A moment hierarchy for spins 1/2 on a 19-site fragment of the simple cubic lattice

All 19 sites have spin s = 1/2. H = Σ J Sᵢ·Sⱼ over 33 bonds:
J = 1 on 1–2, 1–3, 1–8, 2–4, 2–9, 3–4, 3–11, 4–12, 5–6, 5–8, 5–13, 6–9, 6–14, 7–8, 7–10, 7–15, 8–9, 8–11, 8–16, 9–12, 9–17, 10–11, 10–18, 11–12, 11–19, 13–14, 13–16, 14–17, 15–16, 15–18, 16–17, 16–19, 18–19
It has 524,288 states and 6 site symmetries. Enclose its ground-state energy E₀.

Bounds are rounded outwards (lower ones down, upper ones up). Gaps and percentages come from the printed bounds.

Luttinger–Tisza. As a matrix, J + diag(μ) ⪰ 0 for μ = 3 on {1…7,10,12,13,14,15,17,18,19}, 6 on {8} and 5 on {9,11,16}. Then H + ½Σ μSᵢ² is a sum of squares, and E₀ ≥ −½Σ μ s(s+1) = −½(15×3×0.75 + 6×0.75 + 3×5×0.75) ≥ −24.750. With s² instead, unentangled states have ⟨H⟩ ≥ −8.250.

Or split H into solvable pieces and their symmetry images, and add up the minima. S(A) sums the spins on the sites A:
  S₉·S(2,6,8,12,17) ≥ −(1/2)×(5/2 + 1) = −1.75; likewise S₁₁·S(3,8,10,12,19) and S₁₆·S(8,13,15,17,19)
  S₁·S(2,3,8) ≥ −(1/2)×(3/2 + 1) = −1.25; likewise S₅·S(6,8,13) and S₇·S(8,10,15)
  S₄·S(2,3,12) ≥ −(1/2)×(3/2 + 1) = −1.25; likewise S₁₄·S(6,13,17) and S₁₈·S(10,15,19)
So E₀ ≥ −3×1.75 − 3×1.25 − 3×1.25 = −12.75. Luttinger–Tisza's optimum would make S₉·S(2,6,8,12,17) ≈ −3.8, below its minimum.

Singlets on 1–3, 4–12, 5–13, 6–14, 7–15, 8–16, 9–17, 10–18, 11–19 give E₀ ≤ −9×0.75 = −6.75.

Matrix-product states of spin 1/2 keeping 10, 30, 100 and 245 multiplets (3 s) certify E₀ ≤ −11.789, −11.817, −11.818 and −11.818. From below, minimize ⟨H⟩ over moments that obey ⟨O†O⟩ ≥ 0 for O in a growing span of operators, and two commutator conditions that any ground state meets. Quadratics are Sᵢ·Sⱼ, Sᵢ×Sⱼ and the symmetric traceless tensors SᵢᵃSⱼᵇ. Gaps are relative to the best trial energy, −11.818:
  the identity and the 19 spins, which is Luttinger–Tisza with the best μ (37 moments, <0.1 s): E₀ ≥ −24.750, gap 109%
  + quadratics on the 33 bonds (263 moments, 0.1 s): E₀ ≥ −12.306, gap 4.1%
  + quadratics on 87 pairs within distance 2 (1253 moments, 2 s): E₀ ≥ −12.086, gap 2.3%
  + ⟨[H, Sᵢ·Sⱼ×Sₖ]⟩ = 0 on connected sites (1253 moments, 3 s): no gain at this precision
  + ⟨[O†, [H, O]]⟩ ≥ 0 on bonds (1253 moments, 3 s): E₀ ≥ −12.085, gap 2.3%
So −0.6361 ≤ E₀/19 ≤ −0.6220. Entanglement gains at least −8.25 + 11.818 = 3.568, and the enclosure's width, 0.267, is 7.5% of that.

The quadratics gain 12.664 in reaching −12.086. That bound barely changes without Sᵢ·Sⱼ, falls to −12.319 (2% of the gain lost) without Sᵢ×Sⱼ and barely changes without the tensors.

Uncertified mean ⟨Sᵢ·Sⱼ⟩ in the last relaxation (trial state in brackets), for 48 of the 171 pairs:
  distance 1: −0.435 (−0.424) on 6 pairs like 1–2, −0.308 (−0.297) on 3 pairs like 1–8, −0.398 (−0.398) on 6 pairs like 2–4, −0.323 (−0.314) on 6 pairs like 2–9, −0.418 (−0.399) on 3 pairs like 4–12, −0.293 (−0.295) on 3 pairs like 8–9, −0.348 (−0.338) on 6 pairs like 9–12
  distance 2: 0.225 (0.229) on 3 pairs like 1–4
  distance 3: −0.147 (−0.157) on 6 pairs like 1–6
  distance 4: 0.132 (0.130) on 6 pairs like 1–14
The pieces' gap of 7.9% arises as the trial state's unrounded correlations give S₉·S(2,6,8,12,17) ≈ −1.60 against −1.75, S₁·S(2,3,8) ≈ −1.14 against −1.25 and S₄·S(2,3,12) ≈ −1.20 against −1.25.

With ⟨H⟩ at most the trial energy, quadratics and commutators certify that in any ground state ⟨Sᵢ·Sⱼ⟩, averaged over the 3 pairs like 8–9, is in [−0.362, −0.174], out of [−0.75, 0.25]. Likewise S(S+1) ≤ 3.5, so the total spin is 1/2. As no loop is frustrated, Lieb–Mattis agrees.